Bounds on ground-state correlations in the Kondo–Heisenberg model on the diamond chain with flux π at n = 1

Spin-½ electrons move on an infinite one-dimensional lattice with sites A, B and C in each cell. Each site i also has a localized spin ½, labelled i′. Each cell's bonds, with the far end's cell offset in brackets, are A–B, A–C, B–A(1), with t = 1; C–A(1), with t = −1. Coordination numbers are 4 for A, and 2 for B and C.

  H = Σ_bonds [−t T_ij + J′ S_i′·S_j′] + Σ_sites J_K S_i·S_i′,

with T_ij = Σ_σ (c†_iσ c_jσ + h.c.), q_i = n_i − 1 and S_i the spin at i. Here J′ = 0.2 and J_K = −8. There is n = 1 electron per site, and e is the ground-state energy per site. What can be proved about ⟨S(A0)·S(A0′)⟩ and ⟨q(B0)²⟩ and about other local means, in any ground state averaged over the translations and point symmetries of H? Sites are named by position, so B1 is site B of cell 1.

Bounds and proved ranges are rounded outwards (lower ends down, upper ends up). Percentages and ratios come from the printed numbers.

Averaging also over spin rotations and the particle–hole symmetry changes none of the means bounded here. The state's expectation values (moments) have the given density, and obey four more kinds of constraint. Minimizing and maximizing a mean over all symmetric moments that do so is a semidefinite program, whose dual certifies the range. Symmetries may change signs of c, so within a type a hopping on a bond of opposite t counts with a minus sign.

Positivity: ⟨O†O⟩ ≥ 0 for every O on one bond, and for all linear combinations of the following. Operators are taken from windows: those of radius 0 to 2, counted in bonds, around the sites A0 B0 hold 2, 6 and 9 sites. The largest supplies c_i; {b_i, S_i′ c_i}. That of radius 1 supplies S_i; {n_i, n_i², S_i S_i′}; c_i c_i; c†_i c_j; c_i c_j; q_i c_j; S_i c_j; c†_i c_j c_j; S_i S_j; q_i c_l. Here a pair i, j is a bond; l is two bonds from i; b_iσ = (2n_i,−σ − 1)c_iσ. Adjoints and all spin components are included, and an index may be primed. These involve 815 moments and give e ≥ −2.7301.

Energy: a ground state lies below every trial state. Uncorrelated sites, filled at random so as to minimize just the on-site terms, have energy −2. A Fermi sea among frozen local spins (a net spin of 0.33 per site) gives e ≤ −2.6189. Matrix-product states of bond dimension 16, 40 and 100 give e ≤ −2.6654, −2.6831 and −2.6839, the last with Sᶻ = 1 per cell. So the moments' energy is held below −2.6839.

Stationarity: ⟨[H, O]⟩ = 0 for every number-conserving O. A search among O of low degree gave 16 independent equations with no new moments, raising the bound to −2.7281.

Stability: the state is a ground state of H − μN for some chemical potential μ, so ⟨O†[H − μN, O]⟩ ≥ 0. This is imposed for linear combinations of one-site operators from the window of radius 1. Particle–hole symmetry allows μ = 0, so they may add or remove particles. For Hermitian O it is the sum rule ⟨[O, [H, O]]⟩ ≥ 0:
  O = q(A0) gives 4⟨T(A0,B0)⟩ ≥ 0;
  O = Sᶻ(A0) gives (16/3)⟨S(A0)·S(A0′)⟩ + ⟨T(A0,B0)⟩ ≥ 0.

The table has the proved ranges as constraints are added, and then as some are weakened again.
constraints | ⟨S(A0)·S(A0′)⟩ | ⟨q(B0)²⟩ | seconds
single bonds and energy | −0.1484 to 0.2460 | 0.015 to 0.776 | 0.1
positivity and energy | 0.1398 to 0.2095 | 0.084 to 0.234 | 3
+ stationarity | 0.1523 to 0.1875 | 0.125 to 0.200 | 4
+ stability | 0.1538 to 0.1875 | 0.125 to 0.200 | 6
all four, with the mean-field ceiling −2.6189 | 0.1376 to 0.1975 | 0.105 to 0.249 | 6
no energy ceiling | 0.1026 to 0.2433 | 0.013 to 0.367 | 5
no energy ceiling and no stability | −0.7312 to 0.2500 | 0.000 to 1.000 | 3
For ⟨S(A0)·S(A0′)⟩, stationarity narrows the range by 49%, and stability then narrows it by 4.3%. With no ceiling it is 4.2 times as wide, and there stability cuts 86% of the range. For ⟨q(B0)²⟩, stationarity narrows the range by 50%. With no ceiling it is 4.7 times as wide, and there stability cuts 65% of the range.

With all constraints, and P_ij = c†_i↑ c†_i↓ c_j↓ c_j↑ + h.c., the proved ranges are these, beside uncertified values.
mean | bonds apart | proved range | best trial state | mean field
⟨q(B0)²⟩ | 0 | 0.125 to 0.200 | 0.149 | 0.136
⟨q(A0)²⟩ | 0 | 0.236 to 0.357 | 0.265 | 0.250
⟨T(A0,B0)⟩ | 1 | 0.697 to 0.829 | 0.749 | 0.707
⟨S(A0)·S(A0′)⟩ | 0 | 0.1538 to 0.1875 | 0.1780 | 0.1768
⟨S(B0)·S(B0′)⟩ | 0 | 0.199 to 0.218 | 0.211 | 0.213
⟨S(A0′)·S(B0′)⟩ | 1 | −0.370 to −0.235 | −0.315 | −0.250
⟨S(A0)·S(B0)⟩ | 1 | −0.262 to −0.134 | −0.211 | −0.198
⟨S(B0′)·S(C0′)⟩ | 2 | −0.206 to 0.250 | 0.248 | 0.250
⟨S(B0)·S(C1)⟩ | 2 | −0.241 to 0.250 | 0.160 | 0.183
⟨S(A0)·S(A1)⟩ | 2 | −0.143 to 0.250 | 0.092 | 0.125
⟨S(A0′)·S(A1′)⟩ | 2 | −0.264 to 0.250 | 0.203 | 0.250
⟨S(B0′)·S(B1′)⟩ | 2 | −0.213 to 0.250 | 0.229 | 0.250
⟨q(A0) q(B0)⟩ | 1 | −0.106 to −0.032 | −0.065 | −0.063
⟨q(B0) q(C0)⟩ | 2 | −0.069 to 0.061 | −0.003 | 0.000
⟨P(A0,B0)⟩ | 1 | 0.033 to 0.096 | 0.065 | 0.063

The sign of the spin correlation is antiferromagnetic for ⟨S(A0′)·S(B0′)⟩ and ⟨S(A0)·S(B0)⟩, and ferromagnetic for ⟨S(A0)·S(A0′)⟩ and ⟨S(B0)·S(B0′)⟩, and left open for ⟨S(B0′)·S(C0′)⟩, ⟨S(B0)·S(C1)⟩, ⟨S(A0)·S(A1)⟩, ⟨S(A0′)·S(A1′)⟩ and ⟨S(B0′)·S(B1′)⟩. The ranges prove, for instance, ⟨q(A0)²⟩ > ⟨q(B0)²⟩ and ⟨S(B0)·S(B0′)⟩ > ⟨S(A0)·S(A0′)⟩. They exclude none of the mean-field values. The energy itself is known to 6.5% of the 0.6839 gained over the uncorrelated sites: −2.7281 ≤ e ≤ −2.6839.